Temple and Schur bounds for Fe₃Ni₂ as a 5-site fragment of the triangular lattice

Sites 1, 3, 4 are Fe³⁺ (s = 5/2); sites 2, 5 are Ni²⁺ (s = 1). H = Σ J Sᵢ·Sⱼ over 6 bonds (model values, cm⁻¹):
J = 50 on 1–3, 2–4
J = 45 on 1–2
J = 40 on 3–4
J = 10 on 2–3, 3–5
Bound E(S), the lowest energy of total spin S, and find the ground state's spin.

Bounds are rounded outwards (lower ones down, upper ones up), and the squared elements w and the terms of Schur's sum are rounded up. Errors and differences come from the printed numbers.

With S(…) summing spins, H is H₀ = 10 S₂·S₃ + 45 S(1,4)·S(2,3) plus V = 5 S₁·S₃ + 5 S₂·S₄ − 5 S₃·S₄ + 10 S₃·S₅. If S(1,4), S(2,3) and S(1,2,3,4) have spins a, b and c, H₀ has Kambe's levels ε = −22.5 a(a+1) − 17.5 b(b+1) + 22.5 c(c+1) − 53.75. Piece by piece,
  5 S₃·S(1,5) ≥ −5×(5/2)×(7/2 + 1) = −56.25
  5 S₂·S₄ ≥ −5×1×(5/2 + 1) = −17.5
  −5 S₃·S₄ ≥ −5×(5/2)×(5/2) = −31.25
  5 S₃·S₅ ≥ −5×1×(5/2 + 1) = −17.5
Pairs in several pieces get their full J: 2×5 = 10 on 3–5. So V ≥ −56.25 − 17.5 − 31.25 − 17.5 = −122.5.

By Weyl, a sector's nth level is at least its nth ε − 122.5; ρ is this bound for n = 2. Its first Kambe state has ⟨H⟩ = η ≥ E, where each bond of V adds J × projection factors × the dot product of the groups it joins. V's squared elements w to other states follow from 6j symbols, and only nonzero ones are listed. Temple gives E ≥ η − Σw/(ρ − η) if η < ρ. The Schur complement gives E ≥ L if L < ρ and Σ w/(ε − 122.5 − L) ≤ η − L.

S = 5/2, 42 multiplets: (a, b, c) = (5, 7/2, 3/2) at ε = −920, (5, 7/2, 5/2) at −807.5, (4, 7/2, 3/2) at −695, (5, 5/2, 5/2) at −685, …
  η = −920 + 5×(1/2)×(5/7)×(−21) + 5×(2/7)×(1/2)×(−21) − 5×(5/7)×(1/2)×(−21) + 10×(−1)×(3/2) = −950, and ρ = −930.
  To (5, 7/2, 5/2) at −807.5: w = 10²×4 = 400
  To (4, 7/2, 3/2) at −695: w = (5×5 − 2×5 + 5×5)²×11/336 < 52.39
  To (5, 5/2, 5/2) at −685: w = 10²×2/3 < 66.67
  To (4, 5/2, 3/2) at −572.5: w = (5 + 5 + 5)²×275/252 < 245.6
  Temple: E ≥ −950 − 764.66/20 ≥ −988.24.
  Schur: L = −963.61 works, as 400/33.61 + 52.39/146.11 + 66.67/156.11 + 245.6/268.61 ≤ 11.902 + 0.359 + 0.428 + 0.915 = 13.604 ≤ 13.61.

S = 3/2, 33 multiplets: (a, b, c) = (5, 7/2, 3/2) at ε = −920, (5, 7/2, 5/2) at −807.5, (4, 7/2, 1/2) at −762.5, (4, 7/2, 3/2) at −695, …
  η = −920 + 5×(1/2)×(5/7)×(−21) + 5×(2/7)×(1/2)×(−21) − 5×(5/7)×(1/2)×(−21) + 10×(−1)×(−1) = −925, and ρ = −930.
  To (5, 7/2, 5/2) at −807.5: w = 10²×18/7 < 257.2
  To (4, 7/2, 3/2) at −695: w = (5×5 − 2×5 + 5×5)²×11/336 < 52.39
  To (5, 5/2, 5/2) at −685: w = 10²×3/7 < 42.86
  To (4, 5/2, 3/2) at −572.5: w = (5 + 5 + 5)²×275/252 < 245.6
  Temple fails, as η ≥ ρ.
  Schur: L = −944.48 works, as 257.2/14.48 + 52.39/126.98 + 42.86/136.98 + 245.6/249.48 ≤ 17.763 + 0.413 + 0.313 + 0.985 = 19.474 ≤ 19.48.

S = 1/2, 18 multiplets: (a, b, c) = (5, 7/2, 3/2) at ε = −920, (4, 7/2, 1/2) at −762.5, (4, 7/2, 3/2) at −695, (3, 7/2, 1/2) at −582.5, …
  η = −920 + 5×(1/2)×(5/7)×(−21) + 5×(2/7)×(1/2)×(−21) − 5×(5/7)×(1/2)×(−21) + 10×(−1)×(−5/2) = −910, and ρ = −885.
  To (4, 7/2, 3/2) at −695: w = (5×5 − 2×5 + 5×5)²×11/336 < 52.381
  To (4, 5/2, 3/2) at −572.5: w = (5 + 5 + 5)²×275/252 < 245.54
  Temple: E ≥ −910 − 297.921/25 ≥ −921.92.
  Schur: L = −911.69 works, as 52.381/94.19 + 245.54/216.69 ≤ 0.5562 + 1.1332 = 1.6894 ≤ 1.69.

S = 7/2, 42 multiplets: (a, b, c) = (5, 7/2, 5/2) at ε = −807.5, (5, 5/2, 5/2) at −685, (5, 7/2, 7/2) at −650, (4, 7/2, 5/2) at −582.5, …
  η = −807.5 + 5×(1/2)×(5/7)×(−37/2) + 5×(2/7)×(1/2)×(−37/2) − 5×(5/7)×(1/2)×(−37/2) + 10×(−11/49)×(5/2) = −40490/49, between −826.327 and −826.326, and ρ = −807.5.
  To (5, 5/2, 5/2) at −685: w = (7×5 − 7×5 − 7×5 + 4×10)²×75/4802 < 0.3905
  To (5, 7/2, 7/2) at −650: w = 10²×43875/9604 < 456.9
  To (4, 7/2, 5/2) at −582.5: w = (5×5 − 2×5 + 5×5)²×4/49 < 130.7
  To (5, 5/2, 7/2) at −527.5: w = 10²×3375/9604 < 35.15
  To (4, 5/2, 5/2) at −460: w = (5 + 5 + 5)²×275/294 < 210.5
  Temple: E ≥ −826.327 − 833.6405/18.826 ≥ −870.61.
  Schur: L = −835.61 works, as 0.3905/28.11 + 456.9/63.11 + 130.7/130.61 + 35.15/185.61 + 210.5/253.11 ≤ 0.014 + 7.24 + 1.001 + 0.19 + 0.832 = 9.277 ≤ 9.283.

Diagonalization certifies −954.2079 ≤ E(5/2) ≤ −954.2078. Errors from that upper end, relative to η − E ≈ −950 + 954.2078 = 4.2078, with Schur and Ritz keeping the lowest Kambe states exactly:
  Weyl: ≥ −1042.5 (2098%)
  Temple: ≥ −988.24 (809%)
  1 state: ≥ −963.61 (223%), ≤ −950 (100%)
  2 states: ≥ −954.90 (16%), ≤ −952.97 (29%)
  3 states: ≥ −954.74 (13%), ≤ −953.18 (24%)
  5 states: ≥ −954.48 (6.5%), ≤ −953.50 (17%)
  9 states: ≥ −954.2176 (0.23%), ≤ −954.175 (0.78%)
  16 states: ≥ −954.2083 (0.012%), ≤ −954.2057 (0.050%)
Second-order perturbation theory, −950 − 400/112.5 − 52.39/225 − 66.67/235 − 245.6/347.5 ≈ −954.78, is too low by 14% of η − E.

For other spins Weyl gives E(9/2) ≥ −772.5 from (5, 7/2, 7/2), E(11/2) ≥ −570 from (5, 7/2, 9/2), E(13/2) ≥ −322.5 from (5, 7/2, 11/2), and no less for the rest. So S = 5/2 is lowest, by between −944.48 + 954.2078 = 9.7278 and −925 + 954.2079 = 29.2079 cm⁻¹.